Testing whether energies add for a three-term power-law potential in three dimensions

(a) A particle in three dimensions has H = −∇² + V with V = r⁴/4 − 16/r + 6/r² (ħ²/2m = 1). E₀ is its lowest energy. The ground state has no node, so work among radial states. Here ∇²ψ = ψ″ + 2ψ′/r, with weight r². Let e₁ and e₂ be the corresponding energies with V replaced by V₁ = r⁴/4 and by V₂ = 6/r² − 16/r. Prove or refute the claim E₀ ≥ e₁ + e₂.
(b) A particle in three dimensions has H = −∇² + V with V = r⁴/4 − 16/r + 10/r² (ħ²/2m = 1). E₀ is its lowest energy with angular momentum ℓ = 1. Writing ψ = rYf(r), with Y a spherical harmonic, makes f a radial function in 5 dimensions, with ∇²f = f″ + 4f′/r and weight r⁴. Let e₁ and e₂ be the corresponding energies with V replaced by V₁ = r⁴/4 and by V₂ = 10/r² − 16/r. Prove or refute the claim E₀ ≥ e₁ + e₂.
(c) A particle in three dimensions has H = −∇² + V with V = r⁴/4 − 16/r + 18/r² (ħ²/2m = 1). E₀ is its lowest energy with angular momentum ℓ = 3. Writing ψ = r³Yf(r), with Y a spherical harmonic, makes f a radial function in 9 dimensions, with ∇²f = f″ + 8f′/r and weight r⁸. Let e₁ and e₂ be the corresponding energies with V replaced by V₁ = r⁴/4 and by V₂ = 18/r² − 16/r. Prove or refute the claim E₀ ≥ e₁ + e₂.

Bounds are rounded outwards (lower ones down, upper ones up). Percentages and bounds on e₁ + e₂ come from the rounded numbers as printed.

(a) Adding the two Hamiltonians counts the kinetic energy twice, so the claim is not automatic. For real W(r), integrating ‖ψ′ + Wψ‖² by parts gives H = A†A + U, with A = d/dr + W and U = V + div W − W², where div W = W′ + 2W/r (it is enough to treat ψ that vanish near r = 0). As A†A ≥ 0, H ≥ inf U, and a number lies under U if the difference can be written with no negative term.

For V₁. With W = ar, U = r⁴/4 − a²r² + 3a, and inf U is largest near a = 0.909. For W = r,
  div W = 3 and W² = r²
  U = r⁴/4 − r² + 3
  U − 2 = r⁴/4 − r² + 1 = (1/4)(r² − 2)² ≥ 0
so e₁ ≥ 2.

For V₂. With W = b + a/r, U = −b² + (−2ab + 2b − 16)/r + (−a² + a + 6)/r², and inf U is largest near a = −2.00 and b = 2.67. For W = 8/3 − 2/r,
  div W = 16/(3r) − 2/r² and W² = 64/9 − 32/(3r) + 4/r²
  U = −64/9
so e₂ ≥ −64/9 > −7.12.

For V. The state ψ = r² e^(−ar) has ⟨rⁿ⁺¹⟩/⟨rⁿ⟩ = (n + 7)/(2a), and kinetic energy a²/5. So ⟨H⟩ = a²/5 + 315/(4a⁴) − 16a/3 + 4a²/5, which has a minimum near a = 3.16, and a = 3 gives E₀ ≤ 9/5 + 35/36 − 16 + 36/5 = −217/36 < −6.02.

So E₀ ≤ −6.02 < −5.12 ≤ e₁ + e₂, and the claim is false. Numerically (uncertified) e₁ ≈ 2.394, e₂ ≈ −7.111 and E₀ ≈ −6.207, so the sum is off by 34% of the zero-point energy (4.38).

(b) For real W(r), integrating ‖f′ + Wf‖² by parts gives H = A†A + U, with A = d/dr + W and U = V + div W − W², where div W = W′ + 4W/r (it is enough to treat f that vanish near r = 0).

For V₁. With W = ar, U = r⁴/4 − a²r² + 5a, and inf U is largest near a = 1.08. For W = r,
  div W = 5 and W² = r²
  U = r⁴/4 − r² + 5
  U − 4 = r⁴/4 − r² + 1 = (1/4)(r² − 2)² ≥ 0
so e₁ ≥ 4.

For V₂. With W = a, U = −a² + (4a − 16)/r + 10/r², and inf U is largest near a = 1.14. For W = 1,
  div W = 4/r and W² = 1
  U = −1 − 12/r + 10/r²
  r²(U + 23/5) = 18r²/5 − 12r + 10 = (18/5)(r − 5/3)² ≥ 0
so e₂ ≥ −23/5 = −4.6.

For V. The state f = r² e^(−a²r²/2) has ⟨rⁿ⁺²⟩/⟨rⁿ⟩ = (n + 9)/(2a²) and ⟨r⟩ = 128/(35√π·a), and kinetic energy 23a²/14. So ⟨H⟩ = 23a²/14 + 99/(16a⁴) − 512a/(35√π) + 20a²/7, which has a minimum near a = 1.41, and a = 4/3 gives E₀ ≤ 184/63 + 8019/4096 − 2048/(105√π) + 320/63 < −1.04.

So E₀ ≤ −1.04 < −0.60 ≤ e₁ + e₂, and the claim is false. Numerically (uncertified) e₁ ≈ 4.478, e₂ ≈ −4.000 and E₀ ≈ −1.214, so the sum is off by 36% of the height above the bottom of the well (4.71).

(c) For real W(r), integrating ‖f′ + Wf‖² by parts gives H = A†A + U, with A = d/dr + W and U = V + div W − W², where div W = W′ + 8W/r (it is enough to treat f that vanish near r = 0).

For V₁. With W = br² + a, U = (1/4 − b²)r⁴ − 2abr² + 10br − a² + 8a/r, and inf U is largest near a = 0.830 and b = 0.493. For W = 12r²/25 + 22/25,
  div W = 24r/5 + 176/(25r) and W² = 144r⁴/625 + 528r²/625 + 484/625
  U = 49r⁴/2500 − 528r²/625 + 24r/5 − 484/625 + 176/(25r)
  r(U − 231/25) = 49r⁵/2500 − 528r³/625 + 24r²/5 − 6259r/625 + 176/25 = (r − 2)²[(49/2500)r(r − 2)² + (98/625)(r − 215/98)² + 26339/245000] + (5929/5000)(r − 134/77)² ≥ 0
so e₁ ≥ 231/25 = 9.24.

For V₂. With W = a, U = −a² + (8a − 16)/r + 18/r², and inf U is largest near a = 0.941. For W = 1,
  div W = 8/r and W² = 1
  U = −1 − 8/r + 18/r²
  r²(U + 17/9) = 8r²/9 − 8r + 18 = (8/9)(r − 9/2)² ≥ 0
so e₂ ≥ −17/9 > −1.89.

For V. The state f = r² e^(−a²r²/2) has ⟨rⁿ⁺²⟩/⟨rⁿ⟩ = (n + 13)/(2a²) and ⟨r⟩ = 1024/(231√π·a), and kinetic energy 71a²/22. So ⟨H⟩ = 71a²/22 + 195/(16a⁴) − 8192a/(693√π) + 36a²/11, which has a minimum near a = 1.35, and a = 4/3 gives E₀ ≤ 568/99 + 15795/4096 − 32768/(2079√π) + 64/11 < 6.52.

So E₀ ≤ 6.52 < 7.35 ≤ e₁ + e₂, and the claim is false. Numerically (uncertified) e₁ ≈ 9.401, e₂ ≈ −1.778 and E₀ ≈ 6.505, so the sum is off by 14% of the height above the bottom of the well (7.91).